Choosing moments to bound the energy of [16]annulene in the Hubbard model

The molecule is C₁₆H₁₆, with the SMILES C1=CC=CC=CC=CC=CC=CC=CC=C1. Its 16 carbons, numbered in that order, have one π orbital each, and the 16 bonds are 1–2–…–16 and 1–16. The Hamiltonian is H = −t Σ hᵢⱼ + U Σ nᵢ↑nᵢ↓, where hᵢⱼ = Σσ (c†ᵢσ cⱼσ + h.c.) hops along a bond. Here t = 1 and U = 4, so energies are in units of t.

E₀ is the lowest energy of this finite lattice model with 16 π electrons. Which of 10 families of constraints raise a lower bound on it most cheaply?

Bounds are rounded outwards (lower ones down, upper ones up), and in the table of candidates, shares between 1.5% and 2% are rounded down. Unless stated otherwise, gaps and percentages come from the printed numbers.

The Hückel levels are ±2, ±1.848 (twice), ±1.414 (twice), ±0.765 (twice) and 0 (twice), so 16 free electrons leave an open shell, with two in the two orbitals at 0, at a total of −20.11. With the interaction, the best determinant found, which breaks spin symmetry with |n↑ − n↓| up to 0.77, gives E₀ ≤ −7.505, and a matrix-product state of bond dimension 200 gives E₀ ≤ −9.212. Their difference, 1.707, serves as the correlation energy.

A ground state makes the matrix ⟨A†B⟩ positive semidefinite for A, B in any list of operators, and has ⟨A†(Σnᵢ − 16)⟩ = 0, so the least ⟨H⟩ under these conditions is a lower bound. The first list has 1, cᵢσ, nᵢ, nᵢ↑nᵢ↓, cᵢ↑cᵢ↓, the spins Sᵢ and their adjoints. Averaging over spin rotations, particle–hole conjugation and the 32 permutations of the atoms that preserve H leaves 37 unknown moments, and the bound is −20.110, which up to rounding is no better than dropping the interaction. No state has the optimal moments found. They make atom 1 empty, single and double with probabilities p₀ = 0.000, p₁ = 1.000 and p₂ = 0.000, for which Cauchy–Schwarz limits √(⟨h₁₂⟩² + ⟨h₁,₁₆⟩²) to √(8p₁)(√p₀ + √p₂) = 0.00, yet they have √(1.257² + 1.257²) = 1.78.

At atom 1 the equations of motion are
  [c₁↑, H] = −c₂↑ − c₁₆↑ + 4n₁↓c₁↑,
  [n₁↓c₁↑, H] = 4n₁↓c₁↑ − (n₁↓c₂↑ − S⁻₁c₂↓ + c†₂↓c₁↑c₁↓) − (n₁↓c₁₆↑ − S⁻₁c₁₆↓ + c†₁₆↓c₁↑c₁↓).
They suggest some of these 10 candidates, each taken together with adjoints, spin-rotated images and i ↔ j:
- Hubbard operators: nᵢ↓cᵢ↑ on the 16 atoms
- hops: Σσ c†ᵢσ cⱼσ on the 16 bonds
- spin-flip hops: c†ᵢ↑cⱼ↓ on the 16 bonds
- spin-dressed electrons: Sᶻᵢcⱼ↑ + S⁻ᵢcⱼ↓ on the 16 bonds
- charge-dressed electrons: nᵢcⱼ↑ on the 16 bonds
- electron triples: cᵢ↑cᵢ↓cⱼ↑ on the 16 bonds
- assisted hops: Σσ (nᵢ,−σ − ½)c†ᵢσ cⱼσ on the 16 bonds
- distant spin dressings: Sᶻᵢcₖ↑ + S⁻ᵢcₖ↓ on the 16 pairs i, k two bonds apart
- distant pairs: cᵢσ cₖσ′ on the 16 pairs i, k two bonds apart
- three-site density matrices: ρ ⪰ 0 on the 16 connected triples

Each round tries every candidate left. The table gives the share of the remaining gap that it closes, and in brackets the moments that it adds. Of those that close at least 2% and a third of the round's largest share, the best per added moment is kept. A row ends when its family is kept. We stop after six rounds. Figures for sets whose bounds aren't printed use unrounded values.

candidate | round 1 | round 2 | round 3 | round 4 | round 5 | round 6
Hubbard operators | 85% (8)
hops | 48% (23) | 0% (23) | 0% (23) | 0.1% (20) | 0.2% (20) | 0.2% (20)
spin-flip hops | 0% (16) | 0% (16) | 10% (16) | 0% (14) | 4% (14)
spin-dressed electrons | 0% (19) | 49% (25)
charge-dressed electrons | 58% (19) | 15% (25) | 1.9% (38) | 5% (35) | 10% (47) | 9% (47)
electron triples | 0% (13) | 0% (12) | 0% (12) | 0.1% (10) | <0.1% (10) | <0.1% (10)
assisted hops | 45% (60) | 0% (59) | 0% (59) | 0% (52) | 0% (52) | 0% (52)
distant spin dressings | 0% (19) | 26% (26) | 28% (40) | 8% (39)
distant pairs | 0% (25) | 0% (24) | 13% (24) | 0% (23) | 0% (22) | 0% (21)
three-site density matrices | 79% (24) | 19% (22) | 22% (19)

round | added | moments | largest block | seconds for the kept set | E₀ ≥ | gap/correlation energy
1 | Hubbard operators | 45 | 8 | 0.1 | −10.842 | 95%
2 | spin-dressed electrons | 70 | 16 | 0.1 | −10.043 | 49%
3 | three-site density matrices | 89 | 16 | 0.2 | −9.864 | 38%
4 | distant spin dressings | 128 | 24 | 0.3 | −9.814 | 35%
5 | spin-flip hops | 142 | 24 | 0.3 | −9.791 | 34%
6 | charge-dressed electrons | 189 | 32 | 0.5 | −9.740 | 31%

The spin-dressed electrons work together with the Hubbard operators: they raise the bound by under 0.001 in round 1, but by 0.799 in round 2. Once the Hubbard operators are in, the gain from three-site density matrices falls from 8.608 to 0.318. Leaving one family out of the final set multiplies its gap by 1.88 (Hubbard operators), 1.47 (spin-dressed electrons), 1.09 (three-site density matrices), 1.17 (distant spin dressings), 1.03 (spin-flip hops) and 1.10 (charge-dressed electrons).

Here are some uncertified moments of the optima found, beside the symmetry-averaged trial state's. Spin correlations are left out where the energy needn't fix them yet.

moment | round 1 | round 2 | round 6 | trial state
⟨n₁↑n₁↓⟩ | 0.089 | 0.094 | 0.098 | 0.100
⟨h₁₂⟩ | 1.035 | 1.005 | 1.001 | 0.975
⟨S₁·S₂⟩ | – | −0.396 | −0.346 | −0.324

With the multipliers checked in interval arithmetic, the families kept give −9.740 ≤ E₀ ≤ −9.212. For other values of U, here is the bracket with the first list and Hubbard operators, and the share of it that one more family closes.

U | 1 | 2 | 8 | 16
E₀ ≤ | −16.449 | −13.437 | −5.263 | −2.744
E₀ ≥ | −16.955 | −14.437 | −6.913 | −3.830
hops | 0% | 0% | 0% | 0%
spin-flip hops | 0% | 0% | 0% | 0%
spin-dressed electrons | 45% | 49% | 50% | 53%
charge-dressed electrons | 6% | 11% | 18% | 15%
electron triples | 0% | 0% | 0% | 0%
assisted hops | 0% | 0% | 0% | 0%
distant spin dressings | 35% | 31% | 19% | 10%
distant pairs | 0% | 0% | 0% | 0%
three-site density matrices | 4% | 9% | 41% | 59%